A one-dimensional atom A₂B₂C with contact forces

The real line holds two bosons A of mass 2 and charge −1, two bosons B of mass 5 and charge 1 and a fixed centre C of charge 1. H = Σpᵢ²/2mᵢ + Σgᵢⱼδ(xᵢ − xⱼ) over ten pairs (ħ = 1), with the charges' products g(AA) = 1, g(AB) = −1, g(AC) = −1, g(BB) = 1 and g(BC) = 1. Is A₂B₂C stable, and where is the bottom E of its spectrum?

Decimal bounds are rounded outwards (lower ones down, upper ones up). Percentages come from the printed bounds.

A pair of reduced mass μ has the cusp exp(−κ|x|), with κ = −μg: κ(AA) = −1 × 1 = −1, κ(AB) = 1 × 10/7 = 10/7, κ(AC) = 1 × 2 = 2, κ(BB) = −1 × 5/2 = −5/2 and κ(BC) = −1 × 5 = −5. So AB is bound at −½ × 10/7 × 1 = −5/7 and AC is bound at −½ × 2 × 1 = −1.

Share each particle's kinetic energy equally among its attractive pairs (three for A, two for B), which then have reduced masses μ(AB) = 15/4 and μ(AC) = 6. Dropping the AA, BB and BC repulsion leaves E ≥ −Σμg²/2 = −27/2 = −13.5000.

Barta: E is at least the least Hψ/ψ of any positive ψ. The product ψ of the ten cusps cancels every δ, and decays in each gap at the rate a = Σκ of the pairs spanning it. With vᵢ = −∂ᵢ ln ψ/mᵢ, the 16 orderings up to reflection have
ordering | a | v | Hψ/ψ = −Σ½mv²
AABBC | 27/7, 68/7, −9/14, −6 | −27/14, −41/14, 29/14, 15/14, 0 | −725/28
AABCB | 27/7, 68/7, −9/14, −65/14 | −27/14, −41/14, 29/14, 0, −13/14 | −705/28
AACBB | 27/7, 68/7, −30/7, −65/14 | −27/14, −41/14, 0, 1/14, −13/14 | −405/28
ABABC | 27/7, −51/14, −9/14, −6 | −27/14, 3/2, −3/2, 15/14, 0 | −405/28
ABACB | 27/7, −51/14, −9/14, −65/14 | −27/14, 3/2, −3/2, 0, −13/14 | −55/4
ABBAC | 27/7, −51/14, −43/7, −6 | −27/14, 3/2, 1/2, −1/14, 0 | −1955/196
ABBCA | 27/7, −51/14, −43/7, 27/7 | −27/14, 3/2, 1/2, 0, 27/14 | −2683/196
ABCAB | 27/7, −51/14, −51/14, −65/14 | −27/14, 3/2, 0, 1/2, −13/14 | −47/4
ABCBA | 27/7, −51/14, −51/14, 27/7 | −27/14, 3/2, 0, −3/2, 27/14 | −3663/196
ACABB | 27/7, −43/7, −30/7, −65/14 | −27/14, 0, −13/14, 1/14, −13/14 | −27/4
ACBAB | 27/7, −43/7, −51/14, −65/14 | −27/14, 0, −1/2, 1/2, −13/14 | −27/4
BAABC | −65/14, −51/14, −9/14, −6 | 13/14, −1/2, −3/2, 15/14, 0 | −1475/196
BAACB | −65/14, −51/14, −9/14, −65/14 | 13/14, −1/2, −3/2, 0, −13/14 | −1335/196
BABAC | −65/14, −51/14, −43/7, −6 | 13/14, −1/2, 1/2, −1/14, 0 | −85/28
BACAB | −65/14, −51/14, −51/14, −65/14 | 13/14, −1/2, 0, 1/2, −13/14 | −943/196
BBAAC | −65/14, −30/7, −43/7, −6 | 13/14, −1/14, 13/14, −1/14, 0 | −85/28
The least value, in AABBC, proves E ≥ −725/28 ≥ −25.8929. The rate between AC and AB₂ is −43/7, so ψ is not normalizable and is no trial state.

The v need not be a gradient. Squaring ∂ᵢ + mᵢvᵢ proves E ≥ −max Σ½mv² whenever the separation speeds of two neighbours, before and after their exchange, add up to at least −2g: −2 for AA, 2 for AB, 2 for AC, −2 for BB and −2 for BC. The centre C keeps v = 0. The optimum rounds to this, with v reversed and negated in mirror images.
ordering | v | Σ½mv²
AABBC | −0.76, −1.63, 0.8, 0.12, 0 | 4.8705
AABCB | −0.65, −1.65, 0.91, 0, 0 | 5.21525
AACBB | −1.04, −1.96, 0, 0.01, 0.04 | 4.92745
ABABC | −1.47, −0.2, −0.6, 0.97, 0 | 4.97315
ABACB | −1.67, −0.62, −1.18, 0, 0 | 5.1423
ABBAC | −1.71, 0.09, −0.83, −0.37, 0 | 4.8035
ABBCA | −1.32, 0.48, 0.01, 0, 1.66 | 5.07425
ABCAB | −1.32, 0.53, 0, 0.82, 0.91 | 5.1873
ABCBA | −1.37, 0.54, 0, −0.54, 1.37 | 5.2118
ACABB | −1.59, 0, 0.06, 0.96, 0.17 | 4.90795
ACBAB | −1.61, 0, −0.73, 0.39, 0.62 | 5.03745
BAABC | −0.74, 0.04, −0.9, 1.04, 0 | 4.8846
BAACB | −1.2, −0.25, −1.25, 0, 0 | 5.225
BABAC | −1.11, −0.86, −0.51, −0.42, 0 | 4.6465
BACAB | −0.9, −0.75, 0, 0.75, 0.9 | 5.175
BBAAC | −0.41, −1.21, 0.49, −0.45, 0 | 4.5231
In ABCAB, for instance, AB has 1.85 + 0.15 = 2 with BACAB, BC has −0.53 − 0.73 = −1.26 with ACBAB, CA has 0.82 + 1.18 = 2 with ABACB and AB has 0.09 + 1.91 = 2 with ABCBA. Hence E ≥ −5.225.

For an upper bound, let the rate in a gap depend freely on the two groups that it separates: a = 2.9 for A–AB₂C, 1.3 for B–A₂BC, 2.4 for C–A₂B₂, 7.4 for A₂–B₂C, 2 for AB–ABC, 1.8 for AC–AB₂, 3.3 for B₂–A₂C and 4.6 for BC–A₂B.
ordering | probability, rounded to sum to 1 | v | Σ½mv² | contacts Σga
AABBC | 0.0064 | −1.45, −2.25, 0.56, 0.44, 0 | 8.433 | 2.9 − 7.4 + 4.6 + 2.4 = 2.5
AABCB | 0.0119 | −1.45, −2.25, 0.56, 0, 0.26 | 8.118 | 2.9 − 7.4 + 4.6 + 1.3 = 1.4
AACBB | 0.0166 | −1.45, −2.25, 0, 0.4, 0.26 | 7.734 | 2.9 − 7.4 + 3.3 + 1.3 = 0.1
ABABC | 0.0238 | −1.45, 0.18, −1.3, 0.44, 0 | 4.358 | −2.9 − 2 − 4.6 + 2.4 = −7.1
ABACB | 0.0439 | −1.45, 0.18, −1.3, 0, 0.26 | 4.043 | −2.9 − 2 − 4.6 + 1.3 = −8.2
ABBAC | 0.0608 | −1.45, 0.18, 0.04, −0.3, 0 | 2.278 | −2.9 + 2 − 1.8 − 2.4 = −5.1
ABBCA | 0.0504 | −1.45, 0.18, 0.04, 0, 1.45 | 4.290 | −2.9 + 2 + 1.8 − 2.9 = −2
ABCAB | 0.1011 | −1.45, 0.18, 0, 0.35, 0.26 | 2.475 | −2.9 + 2 − 2 − 1.3 = −4.2
ABCBA | 0.0227 | −1.45, 0.18, 0, −0.18, 1.45 | 4.367 | −2.9 + 2 + 2 − 2.9 = −1.8
ACABB | 0.0681 | −1.45, 0, −0.75, 0.4, 0.26 | 3.234 | −2.9 − 1.8 − 3.3 + 1.3 = −6.7
ACBAB | 0.1123 | −1.45, 0, −0.04, 0.35, 0.26 | 2.398 | −2.9 + 1.8 − 2 − 1.3 = −4.4
BAABC | 0.0531 | −0.26, −0.35, −1.3, 0.44, 0 | 2.466 | −1.3 + 2 − 4.6 + 2.4 = −1.5
BAACB | 0.0981 | −0.26, −0.35, −1.3, 0, 0.26 | 2.151 | −1.3 + 2 − 4.6 + 1.3 = −2.6
BABAC | 0.1357 | −0.26, −0.35, 0.04, −0.3, 0 | 0.3855 | −1.3 − 2 − 1.8 − 2.4 = −7.5
BACAB | 0.1128 | −0.26, −0.35, 0, 0.35, 0.26 | 0.5830 | −1.3 − 2 − 2 − 1.3 = −6.6
BBAAC | 0.0823 | −0.26, −0.4, 0.75, −0.3, 0 | 1.222 | 1.3 − 3.3 + 1.8 − 2.4 = −2.6
The unrounded entries give E ≤ −2.3188, and sums of 3, 8 and 24 such functions, with identical particles told apart and then symmetrized, give −2.5048, −2.7510 and −2.8623 (4.0 s).

Against E ≤ −2.8623, relative gaps are 372% for shared kinetic energy, 805% for Barta and 81% for the unrounded v, whose bound is −5.1939 (40 ms). Dropping the AA repulsion lowers that to −6.405. Dropping the BB repulsion lowers that to −5.450. Dropping the BC repulsion lowers that to −5.555.

The same bound on the fragments gives thresholds of at least −3.2908 for B + A₂BC, at least −3.1004 for A + AB₂C, at least −2.8037 for AB + ABC, at least −2.5048 for AC + AB₂, at least −2.4244 for C + A₂B₂, at least −1.3889 for B₂ + A₂C, at least −1.1195 for BC + A₂B and 0 for A₂ + B₂C. The upper bound is not below the value for B + A₂BC, so stability is left open.